Bounds on the lowest ²B₁ and ⁴B₁ levels of He₂H₃⁴⁺ (centred tetrahedron, R = 1.5 bohr)

Three electrons move in the continuum around fixed nuclei: He(1), He(2), H(2) and H(3) form a regular tetrahedron, at a distance R from H(1) at its centre, where R = 1.5. In atomic units Ĥ = h₁ + h₂ + h₃ + 1/r₁₂ + 1/r₁₃ + 1/r₂₃, with h = −∇²/2 − 1/r_H(1) − 2/r_He(1) − 2/r_He(2) − 1/r_H(2) − 1/r_H(3). Energies omit the nuclear repulsion, 2·1/1.5 + 2·2/1.5 + 1/2.4495 + 4·2/2.4495 + 4/2.4495 ≈ 9.307. The point group is C2v, with H(1) at (0, 0, −0.25), He(1) at (1.22, 0, 0.62) and H(2) at (0, −1.22, −1.11) and the others placed by symmetry. In each of the sectors ²B₁ (transforming like x) and ⁴B₁, the levels are E₀ ≤ E₁ ≤ …, with each multiplet counted once. Enclose E₀.

Bounds are rounded outwards (lower ones and ρ down, upper ones up). Percentage gaps come from the printed numbers.

The simplest bound unites the centres. With the hydrogen-like g_A = −∇²/2 − 7/r_A, h = (1/7)g_H(1) + (2/7)g_He(1) + (2/7)g_He(2) + (1/7)g_H(2) + (1/7)g_H(3), so dropping the repulsion and filling each g's shells gives at least −55.125 for doublets (1s² 2s) and −36.75 for quartets (1s 2s 2p). The states of h below −1.21 are counted by the eigenvalues above 1 of its Birman–Schwinger kernel. Expanding that in 1925 Sturmians, with a bound on the rest, shows that eigenvalue number 27 is at most 0.979, so there are only 26: 11×a₁ + 6×b₁ + 6×b₂ + 3×a₂. Gaussian orbitals |i⟩ approximate those, and 3×b₁ + 4×a₁ + b₂ + a₂ more allow for correlation. Bounds on their residuals prove h ≥ Σ eᵢ|i⟩⟨i| − 1.21(1 − P), where P projects on all 35. These are the main ones used below, with their radius about the centre of charge, their mean inverse distance from each kind of centre (which shows where they sit) and their e:

orbital | √⟨r²⟩ | ⟨1/r_H(1)⟩ | ⟨1/r_He(1)⟩ | ⟨1/r_H(2)⟩ | e
1a₁ | 1.26 | 1.04 | 1.01 | 0.51 | −4.668
1b₁ | 1.51 | 0.69 | 1.27 | 0.42 | −4.218
2a₁ | 1.48 | 1.06 | 0.79 | 0.68 | −3.558
1b₂ | 1.70 | 0.73 | 0.51 | 0.77 | −3.059
3a₁ | 1.8 | 0.83 | 0.65 | 0.55 | −2.694
4a₁ | 2.1 | 0.64 | 0.55 | 0.50 | −2.406
2b₁ | 2.0 | 0.64 | 0.57 | 0.52 | −2.378
5a₁ | 2.3 | 0.53 | 0.45 | 0.50 | −2.063

Without repulsion a configuration has its bare energy, the sum of its e. Bazley's projection restores part of the repulsion: by Cauchy–Schwarz, 1/r₁₂ is at least the operator that is (Q r₁₂ Q)⁻¹ on a set Q of orbital pairs and 0 elsewhere. One use of it is to split Ĥ into pairs, as half the sum of hᵢ + hⱼ + 2/rᵢⱼ. Each term is then above −7.941 (³B₁) as a triplet and −8.070 (¹A₁) as a singlet. That gives (3/4)(−7.941 − 8.070) ≥ −12.009 for doublets, which have on average 3/2 pairs of each kind, and (3/2)(−7.941) ≥ −11.912 for quartets, whose three pairs are all triplets. With the three projected repulsions kept together, a state with an electron outside P is only known to lie above the other two electrons' bound plus that electron's −1.21. That is a ceiling on the bounds, at −8.639 − 1.21 = −9.849 for doublets and −8.403 − 1.21 = −9.613 for quartets. With all pairs in Q, the sectors with the lowest bounds are:

sector | lowest configuration | bare | configurations | E₀ ≥
²B₁ | (1a₁)² 1b₁ | −4.668 − 4.668 − 4.218 = −13.554 | 3690 | −11.632
²A₁ | 1a₁ (1b₁)² | −4.668 − 4.218 − 4.218 = −13.104 | 3814 | −11.249
²B₂ | (1a₁)² 1b₂ | −4.668 − 4.668 − 3.059 = −12.395 | 3446 | −10.700
²A₂ | 1a₁ 1b₁ 1b₂ | −4.668 − 4.218 − 3.059 = −11.945 | 3330 | −10.463
⁴B₁ | 1a₁ 1b₁ 2a₁ | −4.668 − 4.218 − 3.558 = −12.444 | 1692 | −10.941
⁴A₂ | 1a₁ 1b₁ 1b₂ | −4.668 − 4.218 − 3.059 = −11.945 | 1597 | −10.510
⁴A₁ | 1a₁ 1b₁ 2b₁ | −4.668 − 4.218 − 2.378 = −11.264 | 1652 | −9.873
⁴B₂ | 1a₁ 2a₁ 1b₂ | −4.668 − 3.558 − 3.059 = −11.285 | 1604 | −9.786

The next bare energies in ²B₁ are 1a₁ 1b₁ 2a₁ at −12.444, (1a₁)² 2b₁ at −11.714 and 1a₁ 1b₁ 3a₁ at −11.580. The next bare energies in ⁴B₁ are 1a₁ 1b₁ 3a₁ at −11.580, 1a₁ 1b₁ 4a₁ at −11.292 and 1a₁ 1b₁ 5a₁ at −10.949. With Q limited to pairs of the lowest orbitals (57 s in all), the ceiling and the first two levels' bounds are:

orbitals | ²B₁ ceiling | E₀ ≥ | E₁ ≥ | ⁴B₁ ceiling | E₀ ≥ | E₁ ≥
2 | −9.897 | −11.994 | −11.774 | −9.645 | −11.994 | −11.130
3 | −9.891 | −11.749 | −11.126 | −9.641 | −11.126 | −11.029
4 | −9.888 | −11.746 | −11.126 | −9.641 | −11.126 | −11.029
6 | −9.869 | −11.710 | −11.038 | −9.627 | −11.010 | −10.481
9 | −9.867 | −11.702 | −10.773 | −9.625 | −10.992 | −10.479
13 | −9.863 | −11.682 | −10.750 | −9.621 | −10.973 | −10.154
26 | −9.859 | −11.672 | −10.737 | −9.619 | −10.966 | −10.141
30 | −9.854 | −11.650 | −10.715 | −9.615 | −10.948 | −10.114
35 | −9.849 | −11.632 | −10.695 | −9.613 | −10.941 | −10.109

For a normalized ψ of K symmetrized correlated Gaussians, λ = ⟨Ĥ⟩ is an upper bound and r = (Ĥ − λ)ψ is the residual. If λ < ρ ≤ E₁, then (Ĥ − E₀)(Ĥ − ρ) ≥ 0, which gives Temple's E₀ ≥ λ − ‖r‖²/(ρ − λ). Even with half its kinetic energy, h is certified to stay above −7.6. So with T the electrons' kinetic energy and any s > 0, Ĥ + c ≥ (T + s)/2 for c = 22.8 + s/2. Dividing the product by Ĥ + c discounts the residual's short wavelengths, and gives the weighted bound E₀ ≥ λ − μ(ρ + c)/(ρ − λ) for a certified μ ≥ 2⟨r|(T + s)⁻¹|r⟩. Both norms are rounded up far enough to cover the rounding of λ.

²B₁ has ρ = −10.695, s = 5 and c = 25.3:

K | λ | ‖r‖² | μ | Temple's bound | weighted bound | seconds
2 | −11.243 | 9.87 | 0.372 | −29.3 | −21.158 | 0.4
4 | −11.411 | 8.22 | 0.203 | −22.9 | −15.552 | 1
8 | −11.491 | 6.01 | 0.109 | −19.05 | −13.491 | 2.3
16 | −11.536 | 4.71 | 0.0462 | −17.14 | −12.339 | 6.6
32 | −11.554 | 2.97 | 0.0176 | −15.02 | −11.854 | 18
64 | −11.5615 | 1.63 | 0.00583 | −13.45 | −11.6598 | 57
128 | −11.5637 | 0.812 | 0.00143 | −12.499 | −11.5878 | 220

In the last row ρ − λ = 0.8687, so the weighted bound subtracts 0.00143·14.605/0.8687 ≤ 0.0241.

⁴B₁ has ρ = −10.109, s = 5 and c = 25.3:

K | λ | ‖r‖² | μ | Temple's bound | weighted bound | seconds
2 | −10.718 | 9.91 | 0.251 | −27.0 | −16.979 | 0.3
4 | −10.811 | 6.74 | 0.127 | −20.42 | −13.560 | 0.6
8 | −10.872 | 4.89 | 0.0586 | −17.29 | −12.039 | 1.5
16 | −10.900 | 3.85 | 0.0251 | −15.77 | −11.383 | 5.1
32 | −10.911 | 1.84 | 0.00801 | −13.21 | −11.063 | 17
64 | −10.9142 | 1.12 | 0.00213 | −12.31 | −10.9544 | 66
128 | −10.9150 | 0.517 | 0.000545 | −11.557 | −10.9253 | 230

In the last row ρ − λ = 0.8060, so the weighted bound subtracts 0.000545·15.191/0.8060 ≤ 0.0103.

Here are the lower bounds together. In brackets is each one's gap to the best upper bound, relative to the ionization energy (the ion's ground energy, from a separate trial function, less this level's upper bound: −8.615 + 11.563 = 2.948 for ²B₁) and the mean electron repulsion (1.456 for ⁴B₁).

method | ²B₁ | ⁴B₁
united centres | −55.125 (1478%) | −36.75 (1774%)
bare | −13.554 (68%) | −12.444 (105%)
pairs | −12.009 (15%) | −11.912 (68%)
Bazley, 35 orbitals | −11.632 (2.3%) | −10.941 (1.8%)
Temple | −12.499 (32%) | −11.557 (44%)
weighted | −11.5878 (0.82%) | −10.9253 (0.71%)
E₀ ∈ | [−11.5878, −11.5637] | [−10.9253, −10.9150]

⁴B₁ − ²B₁ is in [0.6384, 0.6728], and the first row whose bound on ⁴B₁ proves that order is "Bazley, 35 orbitals". Adding at least 9.307 for the centres puts ²B₁ above −2.281, at least 2.566 above separated ground-state He + He⁺ + H⁺ + H⁺ + H⁺ (at most −(2 − 5/16)² − 2 ≤ −4.847, by a screened 1s² trial function). Adding at least 9.307 for the centres puts ⁴B₁ above −1.619, at least 2.881 above separated ground-state He⁺ + He⁺ + H + H⁺ + H⁺ (−2 − 2 − 1/2 = −4.5). The lowest doublet is ²B₁, as the same methods give ²A₁ ≥ −11.249, ²B₂ ≥ −10.700 and ²A₂ ≥ −10.463. The lowest quartet is ⁴B₁, as the same methods give ⁴A₂ ≥ −10.510, ⁴A₁ ≥ −9.873 and ⁴B₂ ≥ −9.786. The last trial functions have these means, which are not bounds (Σ runs over the electrons or their pairs, and equivalent centres are averaged):

state | kinetic energy | r₁₂ | Σ1/rᵢⱼ | Σ1/r_H(1) | Σ1/r_He(1) | Σ1/r_H(2)
²B₁ | 4.776 | 2.04 | 1.823 | 2.663 | 3.139 | 1.472
⁴B₁ | 5.495 | 2.30 | 1.456 | 2.572 | 3.005 | 1.637